Raising a lower bound one three-body moment at a time: two C–N π bonds of cyanoacetylene with its C2–C3 bond stretched to 3.15 Å, with one electron removed

Cyanoacetylene (C₃HN, SMILES C#CC#N, with its heavy atoms numbered from the left), with its C2–C3 bond stretched from 1.37 to 3.15 Å. It lies along z. Bond lengths in Å: C3–N 1.15. We keep 4 electrons in 4 localized RHF/6-31G orbitals, and freeze the other 22. Filled in the mean field: 1 = πy(C3–N), 2 = πx(C3–N). Empty: 3 = πy*(C3–N), 4 = πx*(C3–N).

Let a_p and b_p remove an up and a down electron from orbital p, and E_pq = a_p†a_q + b_p†b_q. Then H = Σ h_pq E_pq + ½ Σ (pq|rs) (E_pq E_rs − δ_qr E_ps) is defined by these rounded integrals, with h_pq = h_qp and (pq|rs) = (qp|rs) = (rs|pq). Any others are set to zero. That can drop small repulsion integrals, apart from their mean field, which we add to h. With that and the rounding, this H is only a model of the active space. Energies are in millihartree.
h11 = −1970, h22 = −1970, h33 = −1585, h44 = −1585, h13 = 111, h24 = 111
(11|11) = 526, (11|22) = 484, (11|33) = 528, (11|44) = 489, (22|22) = 526, (22|33) = 489, (22|44) = 528, (33|33) = 554, (33|44) = 511, (44|44) = 554
(12|12) = 21, (13|13) = 162, (14|14) = 16, (23|23) = 16, (24|24) = 162, (34|34) = 22
(11|13) = −41, (11|24) = −36, (22|13) = −36, (22|24) = −41, (33|13) = −20, (33|24) = −19, (44|13) = −19, (44|24) = −20
(12|14) = −3, (12|23) = −3, (12|34) = 19, (13|24) = 130, (14|23) = 16

Here we take one electron away, and keep the same orbitals and geometry.

E₀ is the lowest energy of this finite-basis H for N↑ = 2 up and N↓ = 1 down electrons. Write u_p = a_p†a_p and d_p = b_p†b_p for the occupations. ⟨H⟩ is linear in the moments, the expectation values of normal-ordered products, which make up the reduced density matrices (RDMs). As H is real, we can take the state to be real, so that a product and its adjoint have the same moment. Minimizing ⟨H⟩ over all values of the moments that meet a chosen set of necessary conditions is a semidefinite program, and gives a lower bound (the variational 2-RDM method, or bootstrap).

The N-representability conditions that we impose are:
- Sum rules: ⟨(N↑ − 2)X⟩ = ⟨(N↓ − 1)X⟩ = 0, where X is 1, a_p†a_q or b_p†b_q.
- Products of occupations have the moments of some probability distribution over determinants. Any other moment has the box bounds ±0.5.
- The square O†O has ⟨O†O⟩ ≥ 0 for every real combination O of the operators in a chosen basis, so that their moment matrix ⟨A†B⟩ is positive semidefinite. It has a block for each way of changing N↑ and N↓: a†a (with b†b and 1), a†b, b†a, aa, ba, bb, a†a†, a†b†, b†b†, a, b, a† and b†. Complete blocks give the P (pair), Q (hole pair) and G (particle–hole) conditions.

This H is small enough to diagonalize, so we do that first. To make a trial state, we take the main kets of the exact lowest state, and optimize and round their amplitudes. This trial state, which we don't normalize, gives an upper bound. In its kets, pq creates the singlet pair a_p†b_q† + a_q†b_p†, pp creates a_p†b_p†, and a lone p creates a_p†.
ψ = 100|11 2⟩ − 16|33 2⟩ − 9|13 4⟩ − 7|11 4⟩ − 3|13 2⟩ + 3|33 4⟩ + 2|34 1⟩
Its energy is U ≈ −4492.022, and its correlation energy, counted from its first ket, is 55. The orbitals hold 1.93, 0.97, 0.07 and 0.03 electrons. By the gap we mean U minus the lower bound, and by a gain or loss a rise or fall of the lower bound.

Let T be a product that moves one or two electrons, and let Π project on a pattern of occupations of some spin orbitals that T leaves alone, its spectators. The Cauchy–Schwarz inequality gives |⟨ΠT⟩| ≤ √(⟨ΠT†T⟩⟨ΠTT†⟩), which is the condition from a 2×2 moment matrix. For T = a1†a2, say, T†T = u2(1 − u1) and TT† = u1(1 − u2). So the right side has the probabilities of the determinants that ΠT acts on and leads to, and our distribution gives both. With one spectator for a T that moves two electrons, or two for a T that moves one, the left sides for all the patterns share a single new three-body moment z: the average of T times the spectators' occupations. Each confines z to an interval, and if the intervals don't meet, the minimizer is ruled out.

We start with these operators in the basis:
Complete blocks: a†a, a†b, b†a
The bound is then −4501.12.

At each step we add one three-body moment with its inequalities. A candidate's conflict is the highest lower end of its intervals minus the lowest upper end, which is never positive in a true state. We work it out for every new moment whose patterns can all occur. Where it is positive, we shortlist the moments with the largest conflicts, the best by a cheap score that uses ψ, and a few at random. We try each candidate by solving again, and keep the best. Those that we show or work through are picked afterwards: the winner, and a random sample of the others. Choices are made before rounding, and ties or very near ties are broken arbitrarily. Gains, losses and computed bounds follow from the rounded gaps, so a very small gain or loss shows as zero. Moments, matrix entries, weights and other diagnostics are each rounded from unrounded values, so they can disagree in the last digits, or show as zero when small. Numbers are computed in floating point unless they are called proved. Proved bounds are rounded outwards, and the windows between them come from the printed numbers, as do percentages. By the minimizer we mean the optimal moments, taken near their analytic centre if they aren't unique.

Step 1. The gap is 9.10. We try 15 candidates, and show 11.
The minimizer's likeliest determinants have these probabilities (and in ψ): u1u2d1 0.47 (0.95), u1u2d2 0.47 (0.0000), u1u4d1 0.012 (0.0046), u2u3d2 0.012 (0.0000), u2u3d3 0.0094 (0.024), u1u4d4 0.0094 (0.0000), u3u4d3 0.0074 (0.0009).
Take T = a2†b1†b3a4 and z = ⟨u1T⟩. The minimizer has ⟨T⟩ = −0.052 (−0.11 in ψ; coefficient 260 in ⟨H⟩, counting every term with this moment).
For u1 = 1, |z| ≤ √(0 × 0.47) = 0.000.
For u1 = 0, |⟨T⟩ − z| ≤ √(0.0074 × 0.0027) = 0.004, so −0.056 ≤ z ≤ −0.048.
The conflict is 0.048, and adding z gains 0.82.
Other candidates:
T | spectators | conflict | gain
a1†a2†a4a3 | d2 | 0.011 | 0.02
a1†b1†b3a3 | u2 | 0.018 | 0.74
a2†b1†b3a4 | u3 | 0.047 | 0.82
a3†b1†b2a4 | u2 | 0.028 | 0.67
a1†b2†b4a3 | u2 | 0.047 | 0.82
a1†b2†b4a3 | u4 | 0.047 | 0.82
a2†b2†b4a4 | u1 | 0.018 | 0.74
a2†b2†b4a4 | u3 | 0.018 | 0.74
a3†b2†b1a4 | u1 | 0.031 | 0.70
a3†b2†b1a4 | u2 | 0.031 | 0.70
We keep T = a2†b1†b3a4 with spectator u1.

Step 2. The gap is 8.28. We try 16 candidates, and show 9.
(a) Take T = a1†a3†a4a2 and z = ⟨d4T⟩. The minimizer has ⟨T⟩ = −0.00136 (0.0000 in ψ; coefficient 6 in ⟨H⟩).
For d4 = 1, |z| ≤ √(0 × 0.0022) = 0.00000.
For d4 = 0, |⟨T⟩ − z| ≤ √(0.00087 × 0.000000000014) = 0.00000, so −0.00136 ≤ z ≤ −0.00136.
The conflict is 0.00136, and adding z gains 0.02.
(b) Take T = a1†b2†b4a3 and z = ⟨u2T⟩. The minimizer has ⟨T⟩ = −0.055 (0.00 in ψ; coefficient 260 in ⟨H⟩).
For u2 = 1, |z| ≤ √(0 × 0.48) = 0.000.
For u2 = 0, |⟨T⟩ − z| ≤ √(0.0079 × 0.0033) = 0.005, so −0.060 ≤ z ≤ −0.050.
The conflict is 0.050, and adding z gains 0.89.
Other candidates:
T | spectators | conflict | gain
a1†a2†a4a3 | d1 | 0.015 | 0.03
a1†a2†a4a3 | d4 | 0.031 | 0.22
b1†b3 | u1, u4 | 0.021 | 0.09
b1†b3 | u3, u4 | 0.021 | 0.09
a2†b2†b3a3 | u1 | 0.038 | 0.50
a2†b2†b3a3 | u4 | 0.038 | 0.50
a1†b3†b4a4 | u3 | 0.0028 | 0.08
We keep T = a1†b2†b4a3 with spectator u2.

Step 3. The gap is 7.39. We try 15 candidates, and show 7.
(a) Take T = a1†b1†b3a3 and z = ⟨u2T⟩. The minimizer has ⟨T⟩ = −0.0877 (−0.15 in ψ; coefficient 324 in ⟨H⟩).
For u2 = 1, |z| ≤ √(0.01148 × 0.4682) = 0.0733.
For u2 = 0, |⟨T⟩ − z| ≤ √(0.00361 × 0.0088) = 0.0056, so −0.0933 ≤ z ≤ −0.0821.
The conflict is 0.0088, and adding z gains 0.16.
(b) Take T = a3†b2†b1a4 and z = ⟨u1T⟩. The minimizer has ⟨T⟩ = −0.027 (0.000 in ψ; coefficient 38 in ⟨H⟩).
For u1 = 1, |z| ≤ √(0.0088 × 0) = 0.000.
For u1 = 0, |⟨T⟩ − z| ≤ √(0 × 0.0088) = 0.000, so −0.027 ≤ z ≤ −0.027.
The conflict is 0.027, and adding z gains 0.53.
Other candidates:
T | spectators | conflict | gain
a1†a2†a4a3 | d3 | 0.0089 | 0.05
a1†b1†b3a3 | u4 | 0.0088 | 0.16
a3†b1†b2a4 | u2 | 0.026 | 0.52
a2†b2†b4a4 | u3 | 0.0088 | 0.16
a3†b2†b1a4 | u2 | 0.027 | 0.53
We keep T = a3†b2†b1a4 with spectator u1.

Step 4. The gap is 6.86. We try 14 candidates, and show 11.
The minimizer's likeliest determinants have these probabilities (and in ψ): u1u2d1 0.47 (0.95), u1u2d2 0.47 (0.0000), u2u3d3 0.012 (0.024), u1u4d4 0.012 (0.0000), u1u4d1 0.0074 (0.0046), u2u3d2 0.0074 (0.0000), u1u4d3 0.0042 (0.011).
(a) Take T = a1†b1†b4a4 and z = ⟨u2T⟩. The minimizer has ⟨T⟩ = −0.037 (0.00 in ψ; coefficient 32 in ⟨H⟩).
For u2 = 1, |z| ≤ √(0 × 0.47) = 0.000.
For u2 = 0, |⟨T⟩ − z| ≤ √(0.0041 × 0) = 0.000, so −0.037 ≤ z ≤ −0.037.
The conflict is 0.037, and adding z gains 0.48.
(b) Take T = a3†b1†b2a4 and z = ⟨u1T⟩. The minimizer has ⟨T⟩ = −0.027 (0.000 in ψ; coefficient 38 in ⟨H⟩).
For u1 = 1, |z| ≤ √(0.00064 × 0) = 0.000.
For u1 = 0, |⟨T⟩ − z| ≤ √(0 × 0.00064) = 0.000, so −0.027 ≤ z ≤ −0.027.
The conflict is 0.027, and adding z gains 0.81.
Other candidates:
T | spectators | conflict | gain
b1†b3 | u1, u4 | 0.0081 | 0.01
a1†b1†b3a3 | u2 | 0.0064 | 0.14
a1†b1†b3a3 | u4 | 0.0064 | 0.14
a3†b1†b2a4 | u2 | 0.027 | 0.81
b2†b4 | u1, u2 | 0.0088 | 0.01
b2†b4 | u3, u4 | 0.0088 | 0.01
a2†b2†b3a3 | u1 | 0.037 | 0.48
a2†b2†b4a4 | u3 | 0.0064 | 0.14
a2†b4†b1a3 | u4 | 0.0070 | 0.43
We keep T = a3†b1†b2a4 with spectator u1.

Step 5. The gap is 6.05. We try 17 candidates, and show 10.
(a) Take T = b2†b4 and z = ⟨u1u4T⟩. The minimizer has ⟨T⟩ = −0.0110 (0.000 in ψ; coefficient 222 in ⟨H⟩), ⟨u1T⟩ = −0.0113 (0.000 in ψ; coefficient −72 in ⟨H⟩) and ⟨u4T⟩ = 0.0012 (0.0000 in ψ; coefficient −40 in ⟨H⟩).
For u1 = 1 and u4 = 1, |z| ≤ √(0.0112 × 0.00072) = 0.0028.
For u1 = 1 and u4 = 0, |⟨u1T⟩ − z| ≤ √(0 × 0.47) = 0.0000, so −0.0113 ≤ z ≤ −0.0113.
For u1 = 0 and u4 = 1, |⟨u4T⟩ − z| ≤ √(0.0044 × 0.00133) = 0.0024, so −0.0012 ≤ z ≤ 0.0036.
For u1 = 0 and u4 = 0, |⟨T⟩ − ⟨u1T⟩ − ⟨u4T⟩ + z| ≤ √(0.00428 × 0.0071) = 0.0055, so −0.0046 ≤ z ≤ 0.0064.
The conflict is 0.0101, and adding z gains 0.01.
(b) Take T = a1†b3†b4a2 and z = ⟨u4T⟩. The minimizer has ⟨T⟩ = −0.0074 (0.000 in ψ; coefficient 38 in ⟨H⟩).
For u4 = 1, |z| ≤ √(0 × 0.0043) = 0.0000.
For u4 = 0, |⟨T⟩ − z| ≤ √(0.0043 × 0) = 0.0000, so −0.0074 ≤ z ≤ −0.0074.
The conflict is 0.0074, and adding z gains 0.68.
Other candidates:
T | spectators | conflict | gain
a1†b1†b4a4 | u2 | 0.036 | 0.44
b2†b4 | u1, u2 | 0.010 | 0.02
b2†b4 | u2, u3 | 0.0092 | 0.02
b2†b4 | u3, u4 | 0.010 | 0.02
a2†b2†b3a3 | u1 | 0.036 | 0.44
a2†b2†b4a4 | u1 | 0.0069 | 0.15
a2†b2†b4a4 | u3 | 0.0069 | 0.15
a1†b4†b3a4 | u2 | 0.00033 | 0.00
We keep T = a1†b3†b4a2 with spectator u4.

Step 6. The gap is 5.37. We try 16 candidates, and show 7.
(a) Take T = a1†a2†a4a3 and z = ⟨d3T⟩. The minimizer has ⟨T⟩ = −0.0910 (−0.086 in ψ; coefficient 228 in ⟨H⟩).
For d3 = 1, |z| ≤ √(0.0036 × 0) = 0.0000.
For d3 = 0, |⟨T⟩ − z| ≤ √(0.007473 × 0.942) = 0.0839, so −0.1749 ≤ z ≤ −0.0071.
The conflict is 0.0071, and adding z gains 0.02.
(b) Take T = a2†b1†b4a3 and z = ⟨u1T⟩. The minimizer has ⟨T⟩ = −0.0189 (−0.01898 in ψ; coefficient 32 in ⟨H⟩).
For u1 = 1, |z| ≤ √(0 × 0.47) = 0.0000.
For u1 = 0, |⟨T⟩ − z| ≤ √(0.0036 × 0.00027) = 0.0010, so −0.0199 ≤ z ≤ −0.0179.
The conflict is 0.0179, and adding z gains 0.06.
Other candidates:
T | spectators | conflict | gain
a1†a2†a4a3 | d4 | 0.0071 | 0.02
b1†b3 | u3, u4 | 0.010 | 0.02
a1†b1†b4a4 | u3 | 0.011 | 0.05
a1†b2†b1a4 | u2 | 0.0058 | 0.01
a2†b3†b1a4 | u3 | 0.0045 | 0.17
We keep T = a2†b3†b1a4 with spectator u3.

Step 7. The gap is 5.20. We try 14 candidates, and show 7.
The minimizer's likeliest determinants have these probabilities (and in ψ): u1u2d2 0.48 (0.0000), u1u2d1 0.47 (0.95), u1u4d4 0.013 (0.0000), u2u3d3 0.013 (0.024), u2u3d2 0.0056 (0.0000), u3u4d1 0.0055 (0.0077), u1u4d3 0.0046 (0.011).
(a) Take T = a1†b2†b3a4 and z = ⟨u3T⟩. The minimizer has ⟨T⟩ = −0.0194 (0.000 in ψ; coefficient 32 in ⟨H⟩).
For u3 = 1, |z| ≤ √(0.0019 × 0.00010) = 0.0004.
For u3 = 0, |⟨T⟩ − z| ≤ √(0 × 0.48) = 0.0000, so −0.0194 ≤ z ≤ −0.0194.
The conflict is 0.0190, and adding z gains 0.07.
(b) Take T = a1†b4†b2a3 and z = ⟨u2T⟩. The minimizer has ⟨T⟩ = 0.0093 (0.000 in ψ; coefficient 260 in ⟨H⟩).
For u2 = 1, |z| ≤ √(0.0056 × 0) = 0.0000.
For u2 = 0, |⟨T⟩ − z| ≤ √(0.00196 × 0.0131) = 0.0051, so 0.0042 ≤ z ≤ 0.0144.
The conflict is 0.0042, and adding z gains 0.15.
Other candidates:
T | spectators | conflict | gain
a1†a3†a4a2 | d2 | 0.00088 | 0.03
a2†b1†b4a3 | u1 | 0.020 | 0.09
a2†b1†b4a3 | u4 | 0.020 | 0.09
b2†b4 | u3, u4 | 0.012 | 0.03
a1†b2†b1a4 | u2 | 0.015 | 0.04
We keep T = a1†b4†b2a3 with spectator u2.

Step 8. The gap is 5.05. We try 14 candidates, and show 9.
(a) Take T = a3†b1†b4a4 and z = ⟨u1T⟩. The minimizer has ⟨T⟩ = 0.00138 (0.0000 in ψ; coefficient 0 in ⟨H⟩).
For u1 = 1, |z| ≤ √(0.0140 × 0.0000047) = 0.00026.
For u1 = 0, |⟨T⟩ − z| ≤ √(0.000264 × 0.00043) = 0.00034, so 0.00104 ≤ z ≤ 0.00172.
The conflict is 0.00078, and adding z gains 0.00.
(b) Take T = a1†b2†b3a4 and z = ⟨u2T⟩. The minimizer has ⟨T⟩ = −0.022 (0.000 in ψ; coefficient 32 in ⟨H⟩).
For u2 = 1, |z| ≤ √(0 × 0.47) = 0.000.
For u2 = 0, |⟨T⟩ − z| ≤ √(0.0012 × 0.000086) = 0.000, so −0.022 ≤ z ≤ −0.022.
The conflict is 0.022, and adding z gains 0.12.
Other candidates:
T | spectators | conflict | gain
a2†b1†b2a3 | u1 | 0.020 | 0.05
a2†b1†b2a3 | u4 | 0.020 | 0.05
a2†b1†b4a3 | u1 | 0.022 | 0.12
a2†b1†b4a3 | u4 | 0.022 | 0.12
a1†b2†b1a4 | u3 | 0.020 | 0.05
a1†b2†b3a4 | u3 | 0.022 | 0.12
a1†b4†b3a2 | u3 | 0.0075 | 0.26
We keep T = a1†b4†b3a2 with spectator u3.

Step 9. The gap is 4.79. We try 17 candidates, and show 10.
(a) Take T = a1†a4†a3a2 and z = ⟨d3T⟩. The minimizer has ⟨T⟩ = −0.0211 (−0.0187 in ψ; coefficient −222 in ⟨H⟩).
For d3 = 1, |z| ≤ √(0.0129 × 0.00461) = 0.0077.
For d3 = 0, |⟨T⟩ − z| ≤ √(0.00745 × 0.0158) = 0.0108, so −0.0319 ≤ z ≤ −0.0103.
The conflict is 0.0026, and adding z gains 0.09.
(b) Take T = a3†b4†b1a4 and z = ⟨u2T⟩. The minimizer has ⟨T⟩ = −0.0065 (0.001 in ψ; coefficient 0 in ⟨H⟩).
For u2 = 1, |z| ≤ √(0.000045 × 0.0046) = 0.0005.
For u2 = 0, |⟨T⟩ − z| ≤ √(0.0021 × 0.00063) = 0.0012, so −0.0077 ≤ z ≤ −0.0053.
The conflict is 0.0048, and adding z gains 0.03.
Other candidates:
T | spectators | conflict | gain
a1†b1†b2a2 | u3 | 0.0030 | 0.03
a1†b1†b2a2 | u4 | 0.0030 | 0.03
a1†b1†b3a3 | u2 | 0.0020 | 0.03
a1†b1†b3a3 | u4 | 0.0020 | 0.03
a2†b1†b2a3 | u4 | 0.028 | 0.07
a1†b2†b1a4 | u2 | 0.028 | 0.07
a1†b2†b1a4 | u3 | 0.028 | 0.07
a2†b2†b4a4 | u3 | 0.0020 | 0.03
We keep T = a1†a4†a3a2 with spectator d3.

Step 10. The gap is 4.70. We try 15 candidates, and show 8.
The minimizer's likeliest determinants have these probabilities (and in ψ): u1u2d2 0.47 (0.0000), u1u2d1 0.47 (0.95), u1u4d4 0.013 (0.0000), u2u3d3 0.012 (0.024), u1u4d3 0.0048 (0.011), u2u3d2 0.0047 (0.0000), u2u3d4 0.0047 (0.0000).
(a) Take T = a1†b1†b3a3 and z = ⟨u2T⟩. The minimizer has ⟨T⟩ = −0.08013 (−0.15 in ψ; coefficient 324 in ⟨H⟩).
For u2 = 1, |z| ≤ √(0.01244 × 0.4676) = 0.07627.
For u2 = 0, |⟨T⟩ − z| ≤ √(0.001082 × 0.00417) = 0.00212, so −0.08225 ≤ z ≤ −0.07801.
The conflict is 0.00174, and adding z gains 0.01.
(b) Take T = a2†b2†b3a3 and z = ⟨u4T⟩. The minimizer has ⟨T⟩ = −0.0152 (0.000 in ψ; coefficient 32 in ⟨H⟩).
For u4 = 1, |z| ≤ √(0.0011 × 0.0000047) = 0.0001.
For u4 = 0, |⟨T⟩ − z| ≤ √(0.000302 × 0.474) = 0.0120, so −0.0272 ≤ z ≤ −0.0032.
The conflict is 0.0031, and adding z gains 0.00.
Other candidates:
T | spectators | conflict | gain
a1†a3†a4a2 | d2 | 0.00061 | 0.01
a1†b1†b3a3 | u4 | 0.0017 | 0.01
a2†b1†b2a3 | u4 | 0.022 | 0.05
a1†b2†b1a4 | u2 | 0.023 | 0.06
a1†b2†b1a4 | u3 | 0.023 | 0.06
a2†b2†b3a3 | u1 | 0.0032 | 0.00
We keep T = a1†b2†b1a4 with spectator u2.

Step 11. The gap is 4.64. We try 14 candidates, and show 9.
(a) Take T = a1†b1†b2a2 and z = ⟨u3T⟩. The minimizer has ⟨T⟩ = 0.0044 (0.000 in ψ; coefficient 42 in ⟨H⟩).
For u3 = 1, |z| ≤ √(0.0050 × 0.0000064) = 0.0002.
For u3 = 0, |⟨T⟩ − z| ≤ √(0.0000021 × 0.0041) = 0.0001, so 0.0043 ≤ z ≤ 0.0045.
The conflict is 0.0041, and adding z gains 0.05.
(b) Take T = a2†b1†b2a3 and z = ⟨u1T⟩. The minimizer has ⟨T⟩ = 0.0199 (0.000 in ψ; coefficient −6 in ⟨H⟩).
For u1 = 1, |z| ≤ √(0.000089 × 0.473) = 0.0065.
For u1 = 0, |⟨T⟩ − z| ≤ √(0.0042 × 0.00027) = 0.0011, so 0.0188 ≤ z ≤ 0.0210.
The conflict is 0.0123, and adding z gains 0.02.
Other candidates:
T | spectators | conflict | gain
a1†a3†a4a2 | d1 | 0.00065 | 0.01
a1†b1†b2a2 | u4 | 0.0041 | 0.05
a1†b1†b2a4 | u2 | 0.018 | 0.04
a1†b1†b4a4 | u2 | 0.0033 | 0.01
a2†b2†b1a3 | u4 | 0.014 | 0.03
a2†b2†b4a4 | u1 | 0.0016 | 0.01
a2†b2†b4a4 | u3 | 0.0016 | 0.01
We keep T = a1†b1†b2a2 with spectator u3.

Step 12. The gap is 4.59. We try 14 candidates, and show 10.
Take T = a2†b1†b2a3 and z = ⟨u1T⟩. The minimizer has ⟨T⟩ = 0.0234 (0.000 in ψ; coefficient −6 in ⟨H⟩).
For u1 = 1, |z| ≤ √(0.000092 × 0.474) = 0.0066.
For u1 = 0, |⟨T⟩ − z| ≤ √(0.0042 × 0.00031) = 0.0011, so 0.0223 ≤ z ≤ 0.0245.
The conflict is 0.0157, and adding z gains 0.04.
Other candidates:
T | spectators | conflict | gain
a1†b1†b2a4 | u2 | 0.011 | 0.02
a1†b1†b4a4 | u2 | 0.0038 | 0.01
a1†b1†b4a4 | u3 | 0.0038 | 0.01
a2†b1†b2a3 | u4 | 0.016 | 0.04
a2†b2†b1a3 | u1 | 0.0059 | 0.00
a2†b2†b1a3 | u4 | 0.0059 | 0.00
a2†b3†b2a3 | u1 | 0.0021 | 0.04
a2†b3†b2a3 | u4 | 0.0021 | 0.04
a3†b3†b2a4 | u1 | 0.0019 | 0.00
We keep T = a2†b1†b2a3 with spectator u1.

With 12 three-body moments, the bound is −4496.57 and the gap is 4.55. We stop here, because our limited search finds no candidate that gains much, though a wider one might. This is what each of the earlier moments is now worth:
T | spectators | gain when added | loss if removed now
a2†b1†b3a4 | u1 | 0.82 | 0.37
a1†b2†b4a3 | u2 | 0.89 | 0.45
a3†b2†b1a4 | u1 | 0.53 | 0.95
a3†b1†b2a4 | u1 | 0.81 | 0.87
a1†b3†b4a2 | u4 | 0.68 | 0.79
a2†b3†b1a4 | u3 | 0.17 | 0.24
a1†b4†b2a3 | u2 | 0.15 | 0.24
a1†b4†b3a2 | u3 | 0.26 | 0.33
a1†a4†a3a2 | d3 | 0.09 | 0.02
a1†b2†b1a4 | u2 | 0.06 | 0.05
a1†b1†b2a2 | u3 | 0.05 | 0.07
Adding all the 228 other such moments whose patterns can all occur would leave a gap of 4.44.
For comparison, complete P, Q and G conditions with our distribution over determinants but none of these inequalities would leave a gap of 3.98. Adding the T1 and T2 conditions as well, ⟨O†O + OO†⟩ ≥ 0 for every cubic O, would leave 0.923.

The sum-of-squares certificate for the conditions that we chose, rounded to rational numbers and verified in exact arithmetic, proves E₀ ≥ −4496.57.

With the trial state, we have proved −4496.57 ≤ E₀ ≤ −4492.02, a window of 4.55, or 8.3% of ψ's correlation energy. Our earlier diagonalization gave E₀ ≈ −4492.66, so the lower bound is off by 3.91 and the upper by 0.64.